Bounds on the magnetization curve of the spin-1 Heisenberg antiferromagnet on the anisotropic honeycomb lattice, J = (1, 2/3)

Spins 1 sit on the infinite anisotropic honeycomb lattice. Its 2D cell has two sites (A1, A2), and A2(−1,0) is A2 shifted by (−1,0) cells. Each cell's three bonds form two symmetry classes:
class 1, J₁ = 1: A1–A2, A1–A2(−1,0) (making chains)
class 2, J₂ = 2/3: A1–A2(0,−1) (making dimers)
H = Σ J Sᵢ·Sⱼ − h Σ Sᶻᵢ counts each bond once, with ħ = 1. Bound the ground-state energy per site e at every h ≥ 0, and the field h* at which all spins become polarized.

Decimal bounds and ranges are rounded outwards (lower ends down, upper ends up). Gaps and the trial energy's size come from the rounded bounds.

Let c₁, c₂ be the mean of ⟨S·S⟩ over each class, and m that of ⟨Sᶻ⟩. Then e = c₁ + (1/3)c₂ − hm. A piece with total spin T has Tᶻ ≤ T, so any rising line under its levels, plotted against T, is an operator inequality in Tᶻ. Averaged over the piece's symmetry copies, it holds for these means in any state. S₁, S₂, … are a piece's spins as listed, and a sum of spins shares its letter with its quantum number.

The bond A1–A2 has levels −2, −1, 1 at T = 0, 1, 2, so c₁ ≥ max[−2, 2m − 2, 4m − 3].
The bond A1–A2(0,−1) likewise gives c₂ ≥ max[−2, 2m − 2, 4m − 3].
(a) On the three-arm star {A1, A2, A2(−1,0), A2(0,−1)}, K = S₂+S₃+S₄ and T = S₁+K give S₁·K = (1/2)T(T+1) − (1/2)K(K+1) − 1. Its lowest level for each T is −2, −3, −4, −1, 3 at T = 0, 1, 2, 3, 4, and Tᶻ averages to 4m. So
  2c₁ + c₂ ≥ max[−4, 12m − 10, 16m − 13].
(b) On the two-arm star {A1, A2, A2(−1,0)}, K = S₂+S₃ and T = S₁+K give S₁·K = (1/2)T(T+1) − (1/2)K(K+1) − 1. Its lowest level for each T is −2, −3, −1, 2 at T = 0, 1, 2, 3, and Tᶻ averages to 3m. So
  2c₁ ≥ max[−3, 6m − 5, 9m − 7].

Minimizing e under these, with c₁ ≤ 1, c₂ ≤ 1 and |m| ≤ 1, gives a broken line:
h | optimal c₁, c₂ | optimal m | e ≥
0 to 2/3 | −3/2, −1 | 1/4 | −11/6 − (1/4)h
2/3 to 8/3 | −4/3, −4/3 | 1/3 | −16/9 − (1/3)h
8/3 to 16/3 | −1, −1 | 1/2 | −4/3 − (1/2)h
above 16/3 | 1, 1 | 1 | 4/3 − h
As e is concave in h, and its slope is at least −1, only the corners need proof, each by a positive combination of the inequalities:
  h = 0: e = (1/3)(2c₁ + c₂) + (1/3)c₁ ≥ −4/3 − 1/2 = −11/6
  h = 2/3: e = (1/3)(c₁ − 2m) + (1/3)(2c₁ + c₂) ≥ −2/3 − 4/3 = −2
  h = 8/3: e = (c₁ − 2m) + (1/3)(c₂ − 2m) ≥ −2 − 2/3 = −8/3
  h = 16/3: e = (c₁ − 4m) + (1/3)(c₂ − 4m) ≥ −3 − 1 = −4

Trial states give upper bounds. In the cone state the spins have azimuth 0° at A1, 180° at A2 in every cell, and one polar angle θ. So e ≤ −(4/3) sin²θ + (4/3) cos²θ − h cos θ, which is least at cos θ = (3/16)h, up to 1.
State 1 has A1 down and the rest up: c₁ = −1, c₂ = −1 and m = 0, so e ≤ −4/3.
State 2 has all spins up: c₁ = 1, c₂ = 1 and m = 1, so e ≤ 4/3 − h.

The pieces are added one at a time below. Gaps are relative to 1.333, the size of the trial energy at h = 0. The last column is what the inequalities allow once e is at most the trial energy, before that is rounded.
h | e ≥ from bonds | with (a) | with (b) | e ≤ | gap | m over its saturated value
0 | −2.667 | −2.000 | −1.834 | −1.333 (state 1) | 38% | ≤ 0.50
1 | −2.667 | −2.112 | −2.112 | −1.427 (cone) | 51% | ≤ 0.60
2 | −2.667 | −2.445 | −2.445 | −1.708 (cone) | 55% | ≤ 0.69
3 | −2.834 | −2.834 | −2.834 | −2.177 (cone) | 49% | 0.11 to 0.79
4 | −3.334 | −3.334 | −3.334 | −2.833 (cone) | 38% | 0.25 to 0.88
5 | −3.834 | −3.834 | −3.834 | −3.677 (cone) | 12% | 0.43 to 0.97

Above h = 16/3 the lower bound equals the polarized state's energy, so h* ≤ 16/3 < 5.334. The cone is lower than that state up to h = 16/3. So h* = 16/3 exactly.